Slicing a valley into transverse oscillators

A particle in two dimensions has H = −∇² + V with V = 3x⁴ + 2x + 9x⁴y² (ħ²/2m = 1). E₀ is its lowest energy. Bound E₀ from below by solving for y at fixed x, and from above by a trial state.

Bounds are rounded outwards (lower ones down, upper ones up). Gaps and percentages come from the rounded numbers as printed.

At fixed x the y oscillator has energy at least 3x². So E₀ is at least the lowest level of a particle on the line, for which now V = 3x⁴ + 3x² + 2x. For real W(x), integrating ‖ψ′ + Wψ‖² by parts gives H = A†A + U, with A = d/dx + W and U = V + W′ − W². As A†A ≥ 0, E₀ ≥ inf U, and a number lies under U if the difference can be written with no negative term.

With W = ax, U = 3x⁴ + (3 − a²)x² + 2x + a, and inf U is largest near a = 1.71. For W = 2x,
  W′ = 2 and W² = 4x²
  U = 3x⁴ − x² + 2x + 2
  U − 3/4 = 3x⁴ − x² + 2x + 5/4 = 3(x² − 1/2)² + 2(x + 1/2)² ≥ 0
so E₀ ≥ 3/4 = 0.75.

With W = bx + a, U = 3x⁴ + (3 − b²)x² + (2 − 2ab)x + b − a², and inf U is largest near a = 0.463 and b = 2.16. For W = 2x + 1/2,
  W′ = 2 and W² = 4x² + 2x + 1/4
  U = 3x⁴ − x² + 7/4
  U − 5/3 = 3x⁴ − x² + 1/12 = 3(x² − 1/6)² ≥ 0
so E₀ ≥ 5/3 > 1.66.

Upper bound, in the plane. Under ψ², let x and y be independent Gaussians with variances α and β, and means x₀ and 0. The Gaussian has ⟨H⟩ = 1/(4α) + 1/(4β) + 3x₀⁴ + 18x₀²α + 9α² + 2x₀ + β(9x₀⁴ + 54x₀²α + 27α²), and α = 1/6, β = 1/2 and x₀ = −1/6 give E₀ ≤ 3/2 + 1/2 + 1/432 + 145/288 = 2165/864 < 2.51.

So 1.66 ≤ E₀ ≤ 2.51, a gap of 27% of the zero-point energy (3.13). Numerically (uncertified) E₀ ≈ 2.306. On the same scale the lower bounds 0.75 and 1.66 miss it by 50% and 21%, and the upper by 6.5%. The problem on the line has its level near 2.039, so slicing causes 41% of the best lower bound's miss.